The lowest band of a two-dimensional electron in a reversing magnetic field

H = −∂²/∂x² + (−i∂/∂y − A(x))² acts in the continuum plane. The field B = A′ is 1 for x < 0, 0.5 for 0 < x < 2, −1 for 2 < x < 2.5 and 1 for x > 2.5, and A(0) = 0. Enclose E, the bottom of the spectrum.

Bounds are rounded outwards (lower ones down, upper ones up), and the least values of G and the parabolas' minima are rounded down. Gaps come from the printed numbers.

Here A = x, ½x, −x + 3 and x − 2 in turn. For ψ = e^(iky)f(x), the potential for f is (A − k)², with lowest level E(k). The commutator of the two velocities gives H ≥ B ≥ −1. Keeping some kinetic energy, H ≥ −0.5775∂²/∂x² + 0.65B, a potential with steps 0.65, 0.325, −0.65 and 0.65 whose spectrum starts above 0.360.

From above, take f = 27 + 12x − 4x² on −1.5 < x < 4.5, and 0 elsewhere.
x | ∫f² | ∫f′² | ∫Af² | ∫A²f²
−1.5 to 0 | 4293/10 | 504 | −7047/40 | 31347/280
0 to 2 | 11402/5 | 224/3 | 18407/15 | 29258/35
2 to 2.5 | 5671/10 | 56/3 | 17181/40 | 94379/280
2.5 to 4.5 | 4352/5 | 1664/3 | 13952/15 | 119872/105
The best k is ⟨A⟩ ≈ 0.581264, with energy 0.27778 + 0.58512 − 0.33787, so E ≤ 0.526.

At k = 0.7, for any continuous F, expanding ∫(f′ + Ff)² ≥ 0 bounds E(k) by the least of G = F′ − F² + (A − 0.7)².
x | F | G | least
below 0 | −0.94 + 0.8x | 0.4064 + 0.104x + 0.36x² | 0.398
0 to 0.25 | −0.94 + 0.76x | 0.3664 + 0.7288x − 0.3276x² | 0.366
0.25 to 0.5 | −0.9 + 0.6x | 0.28 + 0.38x − 0.11x² | 0.368
0.5 to 0.75 | −0.86 + 0.52x | 0.2704 + 0.1944x − 0.0204x² | 0.362
0.75 to 1 | −0.83 + 0.48x | 0.2811 + 0.0968x + 0.0196x² | 0.364
1 to 1.25 | −0.83 + 0.48x | 0.2811 + 0.0968x + 0.0196x² | 0.397
1.25 to 1.5 | −0.78 + 0.44x | 0.3216 − 0.0136x + 0.0564x² | 0.392
1.5 to 1.75 | −0.72 + 0.4x | 0.3716 − 0.124x + 0.09x² | 0.388
1.75 to 2 | −0.65 + 0.36x | 0.4275 − 0.232x + 0.1204x² | 0.390
2 to 2.25 | −0.73 + 0.4x | 5.1571 − 4.016x + 0.84x² | 0.373
2.25 to 2.5 | −0.82 + 0.44x | 5.0576 − 3.8784x + 0.8064x² | 0.394
2.5 to 2.75 | −1.12 + 0.56x | 6.5956 − 4.1456x + 0.6864x² | 0.386
2.75 to 3 | −1.23 + 0.6x | 6.3771 − 3.924x + 0.64x² | 0.365
3 to 3.25 | −1.23 + 0.6x | 6.3771 − 3.924x + 0.64x² | 0.362
3.25 to 3.5 | −1.23 + 0.6x | 6.3771 − 3.924x + 0.64x² | 0.384
above 3.5 | −2.28 + 0.9x | 2.9916 − 1.296x + 0.19x² | 0.783
So E(0.7) ≥ 0.362, against an uncertified estimate of 0.426.

Outside −2.5 ≤ k ≤ 3.5, |A − k| ≥ 2.5 for 0 ≤ x ≤ 2.5. Any zero of A − k then has 2.5 magnetic lengths of uniform field on each side. Cut out with Neumann ends, that oscillator starts above 0.98|B|, and the potential is higher everywhere else, so E(k) ≥ 0.98. In between, E(k) − k² is a minimum of functions linear in k, so it's concave and lies above its chords. Fine step potentials bound E(k) at each node:
k | E(k) ≥ | parabola below E back to the last node (rounded) | its minimum
−2.5 | 0.999 | – | –
−1.2 | 0.972 | k² + 3.6792k + 3.9471 | 0.562 at −1.84
−0.5 | 0.831 | k² + 1.4986k + 1.3303 | 0.768 at −0.75
0 | 0.625 | k² + 0.0880k + 0.6250 | 0.623 at −0.04
0.5 | 0.444 | k² − 0.8620k + 0.6250 | 0.439 at 0.43
0.67 | 0.426 | k² − 1.2759k + 0.8319 | 0.424 at 0.64
0.8 | 0.433 | k² − 1.4162k + 0.9259 | 0.424 at 0.71
1 | 0.480 | k² − 1.5650k + 1.0450 | 0.433 at 0.8
1.7 | 0.847 | k² − 2.1757k + 1.6557 | 0.472 at 1.09
2.6 | 0.995 | k² − 4.1356k + 4.9874 | 0.711 at 2.07
3.5 | 0.999 | k² − 6.0956k + 10.0834 | 0.794 at 3.05
The weakest stretch, 0.67 to 0.8, gives E ≥ 0.424.

Finite elements at k = 0.686 give E ≤ 0.425968. Adding nodes where the bound is weakest, with each E(k) bounded to five places:
nodes | weakest k | lower | gap/max abs(B) | seconds
2 | 0.50 | −8.1 | 8.5 | 0.9
4 | −1.18 | −0.8 | 1.2 | 2
7 | 0.52 | 0.354 | 0.072 | 3
11 | 0.71 | 0.4246 | 0.0014 | 4
14 | 0.68 | 0.425901 | 6.7e-5 | 5
With 14 nodes, the parabolas stay above the unrounded upper bound outside [0.67, 0.71], so any minimizing k lies there.

At k = 0.686, ⟨x⟩ ≈ 1.73, ⟨(A − k)²⟩ ≈ 0.156 and E″ ≈ 1.1, and the regions hold 0.0374, 0.5656, 0.1737 and 0.2233 of the state (uncertified). The band dips at least 0.574 below the bulk Landau level 1.